Density-matrix conditions for a C₁₀H₁₀ dianion with one pentagon in the Hubbard model

The neutral parent is C₁₀H₁₀, with the SMILES C=CC(C=C)=C1C=CC=C1. Its 10 carbons, numbered in that order, have one π orbital each, and the 10 bonds are 1–2–3–4–5, 6–7–8–9–10, 3–6 and 6–10. The Hamiltonian is H = −t Σ hᵢⱼ + U Σ nᵢ↑nᵢ↓, where hᵢⱼ = Σσ (c†ᵢσ cⱼσ + h.c.) hops along a bond. Here t = 1 and U = 4, so energies are in units of t.

We bound E₀, the lowest energy of this finite lattice model with 12 π electrons and any spin, by minimizing ⟨H⟩ under conditions that every two-electron density matrix obeys. The dual solutions are verified in interval arithmetic.

Bounds are rounded outwards (lower ones down, upper ones up). Gaps, gains and their percentages come from the printed numbers.

The Hückel levels are −2.251, −1.686, −1, −0.724, −0.618, 0.121, 1, 1.396, 1.618 and 2.145, so 12 free electrons close a shell below a gap of 0.879. The best determinant found, which breaks spin symmetry with |n↑ − n↓| up to 0.82, gives E₀ ≤ 1.586 and a Lanczos vector of spin 0 over 44,100 determinants gives E₀ ≤ −0.060, a correlation energy of 1.646.

Averaged over spin rotations and the four permutations of the atoms that preserve H, the one- and two-electron density matrices have 890 distinct entries, which fix ⟨H⟩ and are tied by ⟨Σnᵢ⟩ = 12 and ⟨c†c(Σnᵢ − 12)⟩ = 0. Condition D asks for ⟨A†A⟩ ≥ 0 for every combination A of products cc, which gives blocks of 55 singlet and 45 triplet pairs. Alone, it lets all 66 electron pairs take the ground state of two electrons with the one-body terms divided by 11. That energy is at least −0.3663 for a singlet and −0.3580 for a triplet, so E₀ ≥ 66×(−0.3663) = −24.1758. This puts 9.77 electrons in one orbital.

Q does the same for c†c†, and G for c†c less a constant, with 100 charge and 100 spin operators. T1 and T2 ask for ⟨A†A + AA†⟩ ≥ 0 with A made of ccc or of c†cc, in which three-electron terms cancel; T2 has 1000 spin-½ and 450 spin-3/2 operators. Symmetry splits the blocks further.

conditions | largest block | seconds | E₀ ≥ | gap/correlation energy
DQ | 27 | 0.8 | −2.282 | 135%
DG | 44 | 2.2 | −1.278 | 74%
DQG | 44 | 2.6 | −0.370 | 19%
DQG + T1 | 118 | 11 | −0.218 | 9.6%
DQG + T2 terms within a bond | 44 | 2.7 | −0.348 | 17%
DQG + T2 terms on any two atoms | 120 | 4.4 | −0.243 | 11%
DQG + T1 + T2 | 360 | 110 | −0.096 | 2.2%

The optima found violate the missing conditions by these lowest eigenvalues, for A with a unit vector of coefficients over distinct products of spin orbitals.

optimum | Q (singlet, triplet) | G (charge, spin) | T1 (spin ½, 3/2) | T2 (spin ½, 3/2)
D | −4.7, −4.7 | −19, −49 | −4.9, −4.9 | −49, −49
DQ | imposed | −0.32, −0.43 | −0.13, −0.048 | −0.51, −0.45
DG | −0.16, −0.044 | imposed | −0.15, −0.034 | −0.21, −0.097
DQG | imposed | imposed | −0.038, −0.016 | −0.059, −0.031
DQG + T1 | imposed | imposed | imposed | −0.030, −0.017

A most violated T2 operator at the DQG optimum has 1%, 62% and 37% of its weight on one, two and three atoms. Of the 0.274 that T1 and T2 gain together, T1 alone brings 55% and T2 within bonds 8%. Taking one block out of DQG lowers its unrounded bound by 0.670 for Q's singlets, 0.383 for G's spin block, 0.132 for D's singlets, 0.101 for G's charge block and 0.043 for Q's triplets, and by under 0.001 for D's triplets. Some of the uncertified optimal moments compare with the symmetry-averaged trial state's as follows.

moment | DQ | DQG | all five | trial state
⟨n₁⟩ | 1.224 | 1.181 | 1.170 | 1.166
⟨n₂⟩ | 1.173 | 1.174 | 1.156 | 1.151
⟨n₃⟩ | 1.232 | 1.245 | 1.280 | 1.290
⟨n₆⟩ | 1.191 | 1.198 | 1.202 | 1.203
⟨n₇⟩ | 1.200 | 1.215 | 1.222 | 1.224
⟨n₁↑n₁↓⟩ | 0.235 | 0.210 | 0.209 | 0.207
⟨n₂↑n₂↓⟩ | 0.197 | 0.232 | 0.231 | 0.228
⟨n₃↑n₃↓⟩ | 0.243 | 0.295 | 0.339 | 0.349
⟨n₆↑n₆↓⟩ | 0.213 | 0.262 | 0.279 | 0.283
⟨n₇↑n₇↓⟩ | 0.216 | 0.264 | 0.282 | 0.286
⟨h₁₂⟩ | 1.358 | 1.198 | 1.257 | 1.273
⟨h₂₃⟩ | 0.961 | 0.938 | 0.941 | 0.937
⟨h₃₆⟩ | 0.689 | 0.746 | 0.707 | 0.682
⟨h₆₇⟩ | 1.083 | 1.019 | 1.055 | 1.062
⟨h₇₈⟩ | 1.162 | 1.087 | 1.108 | 1.113
⟨S₁·S₂⟩ | −0.683 | −0.354 | −0.391 | −0.401
⟨S₂·S₃⟩ | −0.330 | −0.163 | −0.141 | −0.137
⟨S₃·S₆⟩ | −0.150 | −0.094 | −0.077 | −0.070
⟨S₆·S₇⟩ | −0.425 | −0.200 | −0.204 | −0.206
natural occupation 5 | 1.906 | 1.831 | 1.838 | 1.837
natural occupation 6 | 1.906 | 1.732 | 1.768 | 1.779
natural occupation 7 | 0.263 | 0.396 | 0.298 | 0.270
natural occupation 8 | 0.094 | 0.207 | 0.188 | 0.182

As U varies, the first three rungs give these lower bounds.

U | best determinant | trial spin | E₀ ≤ | DQ | DG | DQG | last gap/correlation energy
−4 | −28.307 | 0 | −29.657 | −121.128 | −30.144 | −29.911 | 19%
1 | −8.697 | 0 | −8.854 | −9.300 | −8.921 | −8.872 | 11%
2 | −5.085 | 0 | −5.689 | −6.797 | −5.994 | −5.767 | 13%
4 | 1.586 | 0 | −0.060 | −2.282 | −1.278 | −0.370 | 19%
8 | 11.607 | 0 | 9.582 | 6.140 | 5.807 | 8.759 | 41%
16 | 28.026 | 0 | 26.725 | 22.420 | 17.074 | 25.365 | 105%